Blume–Emery–Griffiths model on the ABC-stacked kagome lattice, with J₁, J₂, K₁, h and D

The infinite ABC-stacked kagome lattice has sites (3,0,0), (1,1,0), (0,1,1), repeated with periods (2,0,1), (0,2,−1) and (−2,2,1), with metric R² = x² + xy + y² + 4z². Each site has a spin S = 0 or ±1, and H = Σ J SᵢSⱼ + Σ K Sᵢ²Sⱼ² + Σ D Sᵢ² − Σ h Sᵢ, counting each pair once, with couplings labelled by symmetry class.

class | R² | example | pairs per site
1 | 3 | (3,0,0) to (1,1,0) | 2
2 | 5 | (1,1,0) to (0,1,1) | 2

Bound the ground-state energy per site, E₀, for (J₁, J₂, K₁, h, D) = (3, 1, 3, 3, 4), (3, −1, 1, 11, 4) and (3, 1, 3, 2, −1).

With spatial averages M = ⟨S⟩, Q = ⟨S²⟩, C = ⟨SᵢSⱼ⟩ and X = ⟨Sᵢ²Sⱼ²⟩, the energy per site is E = 2J₁C₁ + 2J₂C₂ + 2K₁X₁ − hM + DQ. An inequality that holds in every state of a small cluster can be averaged over all the cluster's symmetry images. That makes it a linear constraint on these moments in any configuration, periodic or not. Below, a, b, c, … are the values on a cluster's sites, in order, and brackets give the classes of their pairs. Each step adds a constraint that the last optimum violates, and minimizes E again. The steps were picked from a wider search, with the final certificate known.

For (3, 1, 3, 3, 4), E = −3M + 4Q + 6C₁ + 2C₂ + 6X₁. Term by term, E ≥ −11 at the moments (M, Q, C₁, C₂, X₁) = (1, 0, −1, −1, 0).
On the site a (1,1,0), the integer N = a has ⟨N⟩ = M and ⟨N²⟩ = Q, so N(N−1) ≥ 0 gives L₁ = −M + Q ≥ 0. It was −1 at the last optimum; now linear programming gives E ≥ −8 at (0, 0, −1, −1, 0).
On (3,0,0), (1,1,0) [in class 1], (a+b)(a+b−1) ≥ 0 gives L₂ = −M + Q + C₁ ≥ 0. It was −1; now E ≥ −5 at (−1, 0, −1, −1, 0).
On (1,1,0), (0,1,1) [in class 2], (a+b)(a+b+1) ≥ 0 gives L₃ = M + Q + C₂ ≥ 0. It was −2; now E ≥ −4 at (0, 1, −1, −1, 0).
On the sites of L₂, ab + a²b² ≥ 0 in all 3² states, so L₄ = C₁ + X₁ ≥ 0. It was −1; now E ≥ −3/2 at (1/2, 1/2, 0, −1, 0).
On the sites of L₃, (a+b)(a+b−1) ≥ 0 gives L₅ = −M + Q + C₂ ≥ 0. It was −1; now E ≥ 0 at (0, 0, 0, 0, 0).
The certificate is E = 2L₂ + (1/2)L₃ + 4L₄ + (3/2)L₅ + 2X₁, in which no term is negative. From above, a search of periodic cells suggests S = 0 everywhere. Per cell SᵢSⱼ sums to 0 over 6 and 0 over 6 pairs, which matches the optimum, so E₀ = 0.
Relative to the ordering energy (a uniformly random configuration’s energy minus this one’s), 16/3, the gap went 206%, 150%, 94%, 75%, 28%, 0, and dropping one constraint reopens it to 75% (L₄) or 28% (L₅). Dropping just L₂ or L₃ costs nothing. As C₂ = −L₂ + L₄ + L₅ − X₁, any configuration within ε of E₀ has −(1/2)ε ≤ C₂ ≤ (2/3)ε.

For (3, −1, 1, 11, 4), E = −11M + 4Q + 6C₁ − 2C₂ + 2X₁. With L₁ to L₅, E ≥ −9 at (1, 1, 0, 1, 0).
On the sites of L₂, (a+b−1)(a+b−2) ≥ 0 gives L₆ = 1 − 3M + Q + C₁ ≥ 0. It was −1; now E ≥ −11/2 at (1/2, 1/2, 0, 1, 0).
On the sites of L₃, (a−b)(a−b−1) ≥ 0 gives L₇ = Q − C₂ ≥ 0. It was −1/2, but (1/2, 1, −1/2, 1, 1/2) still reaches −11/2.
On the sites of L₂, −a² − b² + a²b² ≥ −1 in all 3² states, so L₈ = 1 − 2Q + X₁ ≥ 0. It was −1/2; now E ≥ −9/2 at (1/2, 1/2, 0, 1/2, 0).
On the equilateral triangle a (2,−1,0), b (3,0,0), c (1,1,0) [all pairs in class 1], (a+b+c−1)(a+b+c−2) ≥ 0 gives L₉ = 2 − 9M + 3Q + 6C₁ ≥ 0. It was −1; now E ≥ −7/2 at (1/2, 1/2, 1/6, 1/2, 0).
On the sites of L₂, −ab + a²b² ≥ 0 in all 3² states, so L₁₀ = −C₁ + X₁ ≥ 0. It was −1/6; now E ≥ −10/3 at (2/3, 2/3, 1/3, 2/3, 1/3).
On (1,1,0), (0,1,1), (1,2,1) [bc in class 1; ab, ac in 2], (b+c−a)(b+c−a−1) ≥ 0 gives L₁₁ = −M + 3Q + 2C₁ − 4C₂ ≥ 0. It was −2/3; now E ≥ −3 at (2/3, 2/3, 1/3, 1/2, 1/3).
The certificate is E + 3 = (1/2)L₆ + (1/2)L₈ + L₉ + (3/2)L₁₀ + (1/2)L₁₁. Take S = 0 at (1,1,0), (0,1,1); otherwise S = +1, with periods (2,2,0), (−2,4,0), (0,2,2) (6-site cell). Per cell SᵢSⱼ sums to 4 over 12 and 6 over 12 pairs, which matches the optimum, so E₀ = −3.
Relative to the ordering energy, 32/9 + 3 = 59/9, the gap went 92%, 38%, 38%, 23%, 7.6%, 5.1%, 0, and dropping one constraint reopens it to 5.1% (L₈), 15% (L₉), 2.5% (L₁₀) or 5.1% (L₁₁). Dropping just L₆ costs nothing. For general couplings the multipliers are (5h − 12J₁ − 8J₂ − 12K₁ − 3D)/6 on L₆, (h − 4J₂ − 3D)/6 on L₈, (4J₁ + 3J₂ + 4K₁ − h + D)/6 on L₉, (4J₂ + 12K₁ − h + 3D)/6 on L₁₀ and −J₂/2 on L₁₁. Varying h alone, the proof holds for 52/5 ≤ h ≤ 17. Above 17 the structure is beaten by S = +1 everywhere, with moments (1, 1, 1, 1, 1).

For (3, 1, 3, 2, −1), E = −2M − Q + 6C₁ + 2C₂ + 6X₁. With L₁ to L₁₁, E ≥ −8/3 at (0, 8/9, −7/9, −8/9, 7/9).
On the sites of L₁₁, (a+b+c)(a+b+c−1) ≥ 0 gives L₁₂ = −3M + 3Q + 2C₁ + 4C₂ ≥ 0. It was −22/9; now E ≥ −13/9 at (7/18, 1/2, 0, −1/12, 0).
On the sites of L₁₁, (a+b+c−1)(a+b+c−2) ≥ 0 gives L₁₃ = 2 − 9M + 3Q + 2C₁ + 4C₂ ≥ 0. It was −1/3, but (1/3, 5/9, −1/9, −1/9, 1/9) still reaches −13/9.
On the sites of L₉, −a² − b² − c² + a²b² + a²c² + b²c² ≥ −1 in all 3³ states, so L₁₄ = 1 − 3Q + 3X₁ ≥ 0. It was −1/3, but (2/9, 2/3, −1/3, −1/6, 1/3) still reaches −13/9.
On the sites of L₉, (a+b+c)(a+b+c−1) ≥ 0 gives L₁₅ = −M + Q + 2C₁ ≥ 0. It was −2/9; now E ≥ −4/3 at (0, 2/3, −1/3, −1/3, 1/3).
The certificate is E + 4/3 = 4L₄ + L₈ + (1/2)L₁₂ + (1/3)L₁₄ + (1/2)L₁₅. Take S = −1 at (0,1,1); S = +1 at (1,1,0); otherwise S = 0, with periods (2,0,1), (0,2,−1), (−2,2,1) (3-site cell). Per cell SᵢSⱼ sums to −2 over 6 and −2 over 6 pairs, which matches the optimum, so E₀ = −4/3.
Relative to the ordering energy, 2 + 4/3 = 10/3, the gap went 40%, 3.3%, 3.3%, 3.3%, 0, and dropping one constraint reopens it to 17% (L₄), 10% (L₈), 20% (L₁₂), 3.3% (L₁₄) or 3.3% (L₁₅). For general couplings the multipliers are 2J₁ + 2J₂ − 2h on L₄, 2J₁ + 2J₂ − 2K₁ − h − D on L₈, J₂/2 on L₁₂, (4K₁ + 3h + D − 4J₁ − 4J₂)/3 on L₁₄ and (2h − 3J₂)/2 on L₁₅. Varying h alone, the proof holds for 5/3 ≤ h ≤ 3. Above 3 the structure is beaten by S = +1 where x ≡ 0 mod 2; otherwise S = 0 (3-site cell), with moments (1/3, 1/3, 0, 0, 0).

The searches whose results were kept took 0.4 s.